A lower bound worked in full for triplet m-benzyne (C₆H₄), (4e, 4o)

The model geometry, chosen for the triplet, is planar C2v, with these bond lengths in Å: C1–C2, C2–C3 1.38; C1–C6, C3–C4 1.38; C4–C5, C5–C6 1.40; C2–H1 1.09; C4–H2, C6–H4 1.09; C5–H3 1.09. Angles: C3–C4–C5 117°, C6–C5–C4 121°, H2–C4–C5 121°. H is the Coulomb Hamiltonian of 4 electrons in the 4 natural orbitals of a ³B₂ CASSCF/def2-SVP solution, with 18 inner orbitals (9 a₁, 1 a₂, 2 b₁, 6 b₂) kept full.

Orbitals (C2v labels; main atomic weights):
1 (a₁): σ(C2–H1); C2 2p 43%, H1 1s 42%
2 (b₂): nonbonding; C1/C3 2p 84%, C1/C3 2s 10%
3 (a₁): nonbonding; C1/C3 2p 72%, C1/C3 2s 21%
4 (a₁): σ*(C2–H1); H1 1s 53%, C2 2p 25%

With E_pq = Σ_σ a†_pσ a_qσ, and leaving out the constant energy of the nuclei and inner orbitals, H = Σ h_pq E_pq + ½ Σ (pq|rs)(E_pq E_rs − δ_qr E_ps). The integrals below, rounded to whole millihartrees (mEh), define this finite model, whose lower bounds say nothing about the continuum. Those not related to them by permutation symmetry are zero.
h₁₁ = −1882, h₂₂ = −1121, h₃₃ = −1218, h₄₄ = −965, h₁₃ = 24, h₁₄ = −88, h₃₄ = −32
(11|11) = 681, (22|22) = 398, (33|33) = 397, (44|44) = 727, (11|22) = 259, (11|33) = 274, (11|44) = 676, (22|33) = 395, (22|44) = 256, (33|44) = 270
(12|12) = 3, (13|13) = 12, (14|14) = 167, (23|23) = 203, (24|24) = 2, (34|34) = 7
(11|13) = −55, (11|14) = 16, (11|34) = 21, (12|23) = 20, (12|24) = −1, (13|14) = 13, (13|22) = 17, (13|33) = 14, (13|34) = −4, (13|44) = −55, (14|22) = 36, (14|33) = 32, (14|34) = −23, (14|44) = 4, (22|34) = −14, (23|24) = −17, (33|34) = −13, (34|44) = 26

Enclose its lowest triplet energy E by a trial state and a certificate short enough to check.

Energy bounds are rounded outwards (lower ones down, upper ones up), and floors on eigenvalues and the certificate's constant are rounded down. Gaps come from the printed energies.

The determinant Φ with occupations |2110⟩ and parallel open spins has E₀ = 2h₁₁ + h₂₂ + h₃₃ + (11|11) + 2(11|22) + 2(11|33) + (22|33) − (12|12) − (13|13) − (23|23) = −4179. These orthogonal functions have its spin:
E₄₁²Φ/2, with coupling to Φ (14|14) = 167, lies −2h₁₁ + 2h₄₄ − (11|11) + (44|44) − 2(11|22) − 2(11|33) + 2(22|44) + 2(33|44) + (12|12) + (13|13) − (24|24) − (34|34) = 1872 above it
E₄₁E₄₃Φ, with coupling to Φ (14|34) = −23, lies −h₁₁ − h₃₃ + 2h₄₄ − (11|11) + (44|44) − (11|22) − 2(11|33) + 2(11|44) − (22|33) + 2(22|44) + (13|13) − (14|14) + (23|23) − (24|24) = 1924 above it
On Φ and these, H − E₀ has the lower triangle [0; 167, 1872; −23, 66, 1924]. The coefficients 1, −0.09, 0.01 give E ≤ −4179 − 15.2832/1.0082 ≤ −4194.15. Full CI, which is numerically exact, gives E ≤ −4194.425, so the correlation energy E₀ − E is 15.425 mEh.

On 4 electrons, H is a sum over pairs of K = (h + h′)/3 + v, where h and h′ act on the pair's two electrons and v is their repulsion. A triplet has on average 2 singlet and 4 triplet pairs. Each costs at least K's lowest eigenvalue for its spin (the D condition). The normalized pair 11 has 2×(−1882)/3 + 681 = −573.7, and 12 has (−1882 − 1121)/3 + 259 ± 3. Here are K's blocks, as rounded lower triangles, each with a floor on its eigenvalues that was proved by exact elimination.
Singlet 11, 13, 14, 22, 33, 34, 44: [−573.7; −66.5, −747.3; −18.9, 23.3, −106.0; 3.0, 28.3, −1.4, −349.3; 12.0, 31.1, −5.7, 203.0, −415.0; 18.4, −1.3, −70.0, −24.0, −33.5, −450.7; 167.0, −32.5, −35.8, 2.0, 7.0, 21.7, 83.7] ≥ −774.6
Singlet 12, 23, 24: [−739.0; 45.0, −181.7; 5.7, −41.7, −437.3] ≥ −742.9
Triplet 12, 23, 24: [−745.0; −5.0, −587.7; −7.7, −7.7, −441.3] ≥ −745.4
Triplet 13, 14, 34: [−771.3; −2.7, −440.0; −6.7, −24.0, −464.7] ≥ −771.6
So E ≥ −2×774.6 − 4×771.6 = −4635.6, a gap of 2860% of the correlation energy.

Holes give the Q condition. The full shell has the Fock elements F₁₁ = −1882 + 681 + 2×259 − 3 + 2×274 − 12 + 2×676 − 167 = 1035, F₂₂ = −1121 + 398 + 2×259 − 3 + 2×395 − 203 + 2×256 − 2 = 889, F₃₃ = −1218 + 397 + 2×274 − 12 + 2×395 − 203 + 2×270 − 7 = 835, F₄₄ = −965 + 727 + 2×676 − 167 + 2×256 − 2 + 2×270 − 7 = 1990, F₁₃ = −90, F₁₄ = 73 and F₃₄ = −1, and the energy tr(h + F) = −437. Its 4 holes have −F for h and the same repulsion, and form 2 singlet and 4 triplet pairs.
Singlet 11, 13, 14, 22, 33, 34, 44: [−9.0; −35.4, −337.3; −11.8, 34.3, −165.3; 3.0, 28.3, −1.4, −194.7; 12.0, 62.2, −5.7, 203.0, −159.7; 18.4, 3.7, −48.0, −24.0, −17.9, −664.7; 167.0, −32.5, −28.8, 2.0, 7.0, 37.2, −599.7] ≥ −691.4
Singlet 12, 23, 24: [−379.3; 67.0, 23.3; 10.7, −30.7, −701.7] ≥ −703.6
Triplet 12, 23, 24: [−385.3; −27.0, −382.7; −12.7, 3.3, −705.7] ≥ −706.3
Triplet 13, 14, 34: [−361.3; 8.3, −499.3; −11.7, −2.0, −678.7] ≥ −679.2
So E ≥ −437 − 2×703.6 − 4×706.3 = −4669.4, a gap of 3079%.

Subtracting squares first does better. Let γ_pq = ⟨E_pq⟩ and Γ_pq,rs = Σ_στ ⟨a†_pσ a†_qτ a_sτ a_rσ⟩ = Γ_qp,sr = Γ_rs,pq in a real state, so that ⟨H⟩ = Σ h_pq γ_pq + ½ Σ (pr|qs) Γ_pq,rs. ‖B‖² is ⟨B†B⟩ summed over any spin components, P†_pq = a†_p↑a†_q↓ + a†_q↑a†_p↓ (one term if p = q), and σ_pq = a†_p σ a_q with Pauli's matrices.
s₁ = ‖P†₁₁ − 0.13P†₁₃ + 0.1P†₄₄ − 0.09P†₁₄‖² = 1.06 − 1.025γ₁₁ − 0.0169γ₃₃ − 0.0181γ₄₄ + 0.26γ₁₃ + 0.198γ₁₄ − 0.0234γ₃₄ + 0.5Γ₁₁,₁₁ + 0.0169Γ₁₃,₁₃ + 0.0169Γ₁₃,₃₁ + 0.0081Γ₁₄,₁₄ + 0.0081Γ₁₄,₄₁ + 0.005Γ₄₄,₄₄ − 0.26Γ₁₁,₁₃ − 0.18Γ₁₁,₁₄ + 0.1Γ₁₁,₄₄ + 0.0234Γ₁₃,₁₄ + 0.0234Γ₁₃,₄₁ − 0.026Γ₁₃,₄₄ − 0.018Γ₁₄,₄₄
s₂ = ‖P†₁₄ + 0.1P†₁₁ + 0.03P†₁₃‖² = 2.0118 − 1.0109γ₁₁ − 0.0009γ₃₃ − γ₄₄ − 0.006γ₁₃ − 0.2γ₁₄ − 0.06γ₃₄ + 0.005Γ₁₁,₁₁ + 0.0009Γ₁₃,₁₃ + 0.0009Γ₁₃,₃₁ + Γ₁₄,₁₄ + Γ₁₄,₄₁ + 0.006Γ₁₁,₁₃ + 0.2Γ₁₁,₁₄ + 0.06Γ₁₃,₁₄ + 0.06Γ₁₃,₄₁
s₃ = ‖P†₃₃ + 0.59P†₂₂ + 0.34P†₁₃‖² = 1.5793 − 0.1156γ₁₁ − 0.3481γ₂₂ − 1.1156γ₃₃ − 0.68γ₁₃ + 0.1156Γ₁₃,₁₃ + 0.1156Γ₁₃,₃₁ + 0.17405Γ₂₂,₂₂ + 0.5Γ₃₃,₃₃ + 0.4012Γ₁₃,₂₂ + 0.68Γ₁₃,₃₃ + 0.59Γ₂₂,₃₃
s₄ = ‖σ₄₄ + 0.26σ₃₄‖² = 3.2028γ₄₄ − 0.1352Γ₃₄,₃₄ − 0.0676Γ₃₄,₄₃ − 3Γ₄₄,₄₄ − 1.56Γ₃₄,₄₄
s₅ = ‖P†₁₃ − 0.49P†₃₃ + 0.26P†₂₂‖² = 2.3077 − γ₁₁ − 0.0676γ₂₂ − 1.2401γ₃₃ + 0.98γ₁₃ + Γ₁₃,₁₃ + Γ₁₃,₃₁ + 0.0338Γ₂₂,₂₂ + 0.12005Γ₃₃,₃₃ + 0.52Γ₁₃,₂₂ − 0.98Γ₁₃,₃₃ − 0.1274Γ₂₂,₃₃
s₆ = ‖P†₁₂ + 0.89P†₂₃‖² = 3.5842 − γ₁₁ − 1.7921γ₂₂ − 0.7921γ₃₃ − 1.78γ₁₃ + Γ₁₂,₁₂ + Γ₁₂,₂₁ + 0.7921Γ₂₃,₂₃ + 0.7921Γ₂₃,₃₂ + 1.78Γ₁₂,₂₃ + 1.78Γ₁₂,₃₂
s₇ = ‖P†₃₃ + 0.34P†₁₁‖² = 1.1156 − 0.1156γ₁₁ − γ₃₃ + 0.0578Γ₁₁,₁₁ + 0.5Γ₃₃,₃₃ + 0.34Γ₁₁,₃₃
s₈ = ‖E₂₄ + 0.73E₂₃ − 0.08E₂₁‖² = 0.0064γ₁₁ + 0.5329γ₃₃ + γ₄₄ − 0.1168γ₁₃ − 0.16γ₁₄ + 1.46γ₃₄ + 0.0064Γ₁₂,₂₁ + 0.5329Γ₂₃,₃₂ + Γ₂₄,₄₂ − 0.1168Γ₁₂,₂₃ − 0.16Γ₁₂,₂₄ + 1.46Γ₂₃,₄₂

In ⟨H⟩ − 386s₁ − 181.2s₂ − 66s₃ − 141s₄ − 19s₅ − 25.1s₆ − 29.4s₇ − 9s₈, these coefficients change:
constant: −1.06×386 − 2.0118×181.2 − 1.5793×66 − 2.3077×19 − 3.5842×25.1 − 1.1156×29.4 ≥ −1044.55
γ₁₁: −1882 + 1.025×386 + 1.0109×181.2 + 0.1156×66 + 19 + 25.1 + 0.1156×29.4 − 0.0064×9 ≈ −1248.1
γ₂₂: −1121 + 0.3481×66 + 0.0676×19 + 1.7921×25.1 ≈ −1051.76
γ₃₃: −1218 + 0.0169×386 + 0.0009×181.2 + 1.1156×66 + 1.2401×19 + 0.7921×25.1 + 29.4 − 0.5329×9 ≈ −1069.64
γ₄₄: −965 + 0.0181×386 + 181.2 − 3.2028×141 − 9 ≈ −1237.41
γ₁₃: 48 − 0.26×386 + 0.006×181.2 + 0.68×66 − 0.98×19 + 1.78×25.1 + 0.1168×9 ≈ 20.72
γ₁₄: −176 − 0.198×386 + 0.2×181.2 + 0.16×9 ≈ −214.75
γ₃₄: −64 + 0.0234×386 + 0.06×181.2 − 1.46×9 ≈ −57.24
Γ₁₁,₁₁: 340.5 − 0.5×386 − 0.005×181.2 − 0.0578×29.4 ≈ 144.89
Γ₁₂,₁₂: 259 − 25.1 = 233.9
Γ₁₂,₂₁: 3 − 25.1 − 0.0064×9 ≈ −22.16
Γ₁₃,₁₃: 274 − 0.0169×386 − 0.0009×181.2 − 0.1156×66 − 19 ≈ 240.68
Γ₁₃,₃₁: 12 − 0.0169×386 − 0.0009×181.2 − 0.1156×66 − 19 ≈ −21.32
Γ₁₄,₁₄: 676 − 0.0081×386 − 181.2 ≈ 491.67
Γ₁₄,₄₁: 167 − 0.0081×386 − 181.2 ≈ −17.33
Γ₂₂,₂₂: 199 − 0.17405×66 − 0.0338×19 ≈ 186.87
Γ₂₃,₂₃: 395 − 0.7921×25.1 ≈ 375.12
Γ₂₃,₃₂: 203 − 0.7921×25.1 − 0.5329×9 ≈ 178.32
Γ₂₄,₄₂: 2 − 9 = −7
Γ₃₃,₃₃: 198.5 − 0.5×66 − 0.12005×19 − 0.5×29.4 ≈ 148.52
Γ₃₄,₃₄: 270 + 0.1352×141 ≈ 289.06
Γ₃₄,₄₃: 7 + 0.0676×141 ≈ 16.53
Γ₄₄,₄₄: 363.5 − 0.005×386 + 3×141 = 784.57
Γ₁₁,₁₃: −110 + 0.26×386 − 0.006×181.2 ≈ −10.73
Γ₁₁,₁₄: 32 + 0.18×386 − 0.2×181.2 = 65.24
Γ₁₁,₃₃: 12 − 0.34×29.4 ≈ 2
Γ₁₁,₄₄: 167 − 0.1×386 = 128.4
Γ₁₂,₂₃: 40 − 1.78×25.1 + 0.1168×9 ≈ −3.63
Γ₁₂,₂₄: −2 + 0.16×9 = −0.56
Γ₁₂,₃₂: 34 − 1.78×25.1 ≈ −10.68
Γ₁₃,₁₄: 42 − 0.0234×386 − 0.06×181.2 ≈ 22.1
Γ₁₃,₂₂: 40 − 0.4012×66 − 0.52×19 ≈ 3.64
Γ₁₃,₃₃: 28 − 0.68×66 + 0.98×19 = 1.74
Γ₁₃,₄₁: 26 − 0.0234×386 − 0.06×181.2 ≈ 6.1
Γ₁₃,₄₄: −46 + 0.026×386 ≈ −35.96
Γ₁₄,₄₄: 8 + 0.018×386 ≈ 14.95
Γ₂₂,₃₃: 203 − 0.59×66 + 0.1274×19 ≈ 166.48
Γ₂₃,₄₂: −34 − 1.46×9 = −47.14
Γ₃₄,₄₄: 52 + 1.56×141 = 271.96
Sharing each, unrounded, among its equal moments gives new integrals, and a new K.
Singlet 11, 13, 14, 22, 33, 34, 44: [−542.28; −2.70, −553.21; −4.48, 4.56, −354.16; 3.00, 2.57, −1.41, −327.43; 2.00, 6.11, −5.66, 166.48, −416.05; 18.38, −7.79, −74.55, −24.04, −31.88, −463.42; 128.40, −25.43, −40.05, 2.00, 7.00, 178.81, 744.20] ≥ −555.08
Singlet 12, 23, 24: [−554.88; −3.70, −153.69; −0.07, −47.11, −514.06] ≥ −554.93
Triplet 12, 23, 24: [−510.56; 0.07, −510.34; −0.49, 0.03, −500.06] ≥ −510.61
Triplet 13, 14, 34: [−510.58; −1.54, −319.50; −0.21, −28.55, −496.48] ≥ −510.62
So E ≥ −1044.55 − 2×555.08 − 4×510.62 = −4197.19, a gap of 18%, and with the short trial state −4197.19 ≤ E ≤ −4194.15.

What each square buys, with the weights optimized afresh each time:
square | E ≥ with those up to it | E ≥ with all but it
s₁ | −4398 | −4540
s₂ | −4299.6 | −4259.3
s₃ | −4239.9 | −4225.2
s₄ | −4230.6 | −4207.4
s₅ | −4226.3 | −4215.3
s₆ | −4210.4 | −4226.3
s₇ | −4199.3 | −4210.4
s₈ | −4196.6 | −4199.3

A semidefinite program over all squares of aa, a†a† and a†a (DQG) certifies −4194.587 (a gap of 1.1%, in 0.04 s). Adding T1 and T2′, the sums of two squares of cubic operators whose three-electron terms cancel, gives −4194.426 (exact but for rounding).